Tsirelson's bound for a Bell operator with 4 + 4 observables

Hermitian operators Aᵢ on one system and Bⱼ on another all square to 1. Let E₀ be the least mean of H over all such operators and all states. Does the bound for numbers ±1 still hold?
  (a) H = A₁(3B₁ + B₂ + 3B₃) + A₂(2B₁ − B₂ + 2B₃ − 2B₄) + A₃(3B₁ + B₂ + B₃ + B₄) + A₄(B₁ − B₂ + B₃ + B₄)
  (b) H = A₁(B₁ + B₂ + B₃) + A₂(B₁ − B₂ + B₃ + B₄) + A₃(B₁ + B₂ − B₃ + B₄) + A₄(B₁ − B₂ + B₃ − B₄)
  (c) H = A₁(B₁ + B₂ + B₃) + A₂(B₁ + B₂ − B₃ − B₄) + A₃(B₁ + B₂ − B₃ + B₄) + A₄(B₁ + B₂ + B₃ + B₄)

Bounds are rounded outwards (lower ones down, upper ones up). Percentages come from the rounded numbers as printed.

(a) Write H = Σ AᵢCᵢ. With numbers ±1, the best A's give −Σ|Cᵢ|, and B₁ = 1 loses nothing. The signs of the B's give Σ|Cᵢ| = 16 for ++++, 16 for +++−, 8 for ++−+, 6 for ++−−, 16 for +−++, 16 for +−+−, 6 for +−−+, 4 for +−−−. So classically H ≥ −16.

For operators, with braces for anticommutators,
  C₁² = 19 + 3{B₁, B₂} + 9{B₁, B₃} + 3{B₂, B₃}
  C₂² = 13 − 2{B₁, B₂} + 4{B₁, B₃} − 4{B₁, B₄} − 2{B₂, B₃} + 2{B₂, B₄} − 4{B₃, B₄}
  C₃² = 12 + 3{B₁, B₂} + 3{B₁, B₃} + 3{B₁, B₄} + {B₂, B₃} + {B₂, B₄} + {B₃, B₄}
  C₄² = 4 − {B₁, B₂} + {B₁, B₃} + {B₁, B₄} − {B₂, B₃} − {B₂, B₄} + {B₃, B₄}
Weights are chosen roughly in proportion to 1/√⟨Cᵢ²⟩ at a numerical minimum of ⟨H⟩. The anticommutators cancel or fit into squares: W = 2C₁² + 3C₂² + 3C₃² + 6C₄² = 137 + 3{B₁, B₂} + 45{B₁, B₃} + 3{B₁, B₄} − 3{B₂, B₃} + 3{B₂, B₄} − 3{B₃, B₄} = 234 − [3(−B₁ + B₂ + B₃ − B₄)² + (−6B₁ + 6B₃ + B₄)² + 6(B₁ − B₃)²] ≤ 234. As ⟨AᵢCᵢ⟩² ≤ ⟨Cᵢ²⟩, Cauchy–Schwarz gives ⟨H⟩² ≤ (1/2 + 1/3 + 1/3 + 1/6)·234 = 312, and E₀ ≥ −2√78 ≥ −17.6636.

In a singlet, spin components along unit vectors a and b have the mean product −a·b, so an Aᵢ along Cᵢ gives minus its length. With Pauli matrices Z and X, take B₁ = Z, B₂ = X, B₃ = Z, B₄ = X. Then
  C₁ = 6Z + X, of length √37
  C₂ = 4Z − 3X, of length 5
  C₃ = 4Z + 2X, of length 2√5
  C₄ = 2Z, of length 2
and ⟨H⟩ = −7 − 2√5 − √37 ≤ −17.5548, which breaks the classical bound.

Hence −17.6636 ≤ E₀ ≤ −17.5548, a gap of 7.0% of the trial state's violation of the classical bound (17.5548 − 16 = 1.5548).

(b) The signs of the B's give Σ|Cᵢ| = 7 for ++++, 5 for +++−, 7 for ++−+, 5 for ++−−, 7 for +−++, 9 for +−+−, 5 for +−−+, 3 for +−−−. So classically H ≥ −9.

For operators,
  C₁² = 3 + {B₁, B₂} + {B₁, B₃} + {B₂, B₃}
  C₂² = 4 − {B₁, B₂} + {B₁, B₃} + {B₁, B₄} − {B₂, B₃} − {B₂, B₄} + {B₃, B₄}
  C₃² = 4 + {B₁, B₂} − {B₁, B₃} + {B₁, B₄} − {B₂, B₃} + {B₂, B₄} − {B₃, B₄}
  C₄² = 4 − {B₁, B₂} + {B₁, B₃} − {B₁, B₄} − {B₂, B₃} + {B₂, B₄} − {B₃, B₄}
Then W = 5C₁² + 4C₂² + 3C₃² + 3C₄² = 55 + {B₁, B₂} + 9{B₁, B₃} + 4{B₁, B₄} − 5{B₂, B₃} + 2{B₂, B₄} − 2{B₃, B₄} = 85 − [(1/3)(−4B₁ − 2B₂ + 2B₃ + 3B₄)² + (1/33)(11B₁ − 11B₂ − 19B₃)² + (8/11)B₃²] ≤ 85. So ⟨H⟩² ≤ (1/5 + 1/4 + 1/3 + 1/3)·85 = 1139/12, and E₀ ≥ −9.7426.

Take B₁ = Z, B₂ = X, B₃ = (3/5)Z − (4/5)X, B₄ = (3/5)Z + (4/5)X. Then
  C₁ = (8/5)Z + (1/5)X, of length √65/5
  C₂ = (11/5)Z − X, of length √146/5
  C₃ = Z + (13/5)X, of length √194/5
  C₄ = Z − (13/5)X, of length √194/5
and ⟨H⟩ ≤ −9.6004, which breaks the classical bound.

Hence −9.7426 ≤ E₀ ≤ −9.6004, a gap of 24% of the trial state's violation of the classical bound (9.6004 − 9 = 0.6004).

(c) The signs of the B's give Σ|Cᵢ| = 9 for ++++, 7 for +++−, 9 for ++−+, 7 for ++−−, 5 for +−++, 3 for +−+−, 3 for +−−+, 5 for +−−−. So classically H ≥ −9.

For operators,
  C₁² = 3 + {B₁, B₂} + {B₁, B₃} + {B₂, B₃}
  C₂² = 4 + {B₁, B₂} − {B₁, B₃} − {B₁, B₄} − {B₂, B₃} − {B₂, B₄} + {B₃, B₄}
  C₃² = 4 + {B₁, B₂} − {B₁, B₃} + {B₁, B₄} − {B₂, B₃} + {B₂, B₄} − {B₃, B₄}
  C₄² = 4 + {B₁, B₂} + {B₁, B₃} + {B₁, B₄} + {B₂, B₃} + {B₂, B₄} + {B₃, B₄}
Then W = 4C₁² + 5C₂² + 4C₃² + 3C₄² = 60 + 16{B₁, B₂} − 2{B₁, B₃} + 2{B₁, B₄} − 2{B₂, B₃} + 2{B₂, B₄} + 4{B₃, B₄} = 104 − [(B₁ + B₂ + 2B₃ − 2B₄)² + 17(B₁ − B₂)²] ≤ 104. So ⟨H⟩² ≤ (1/4 + 1/5 + 1/4 + 1/3)·104 = 1612/15, and E₀ ≥ −10.3667.

Take B₁ = Z, B₂ = Z, B₃ = X, B₄ = (4/5)Z + (3/5)X. Then
  C₁ = 2Z + X, of length √5
  C₂ = (6/5)Z − (8/5)X, of length 2
  C₃ = (14/5)Z − (2/5)X, of length 2√2
  C₄ = (14/5)Z + (8/5)X, of length 2√65/5
and ⟨H⟩ = −2 − 2√2 − √5 − 2√65/5 ≤ −10.2893, which breaks the classical bound.

Hence −10.3667 ≤ E₀ ≤ −10.2893, a gap of 6.0% of the trial state's violation of the classical bound (10.2893 − 9 = 1.2893).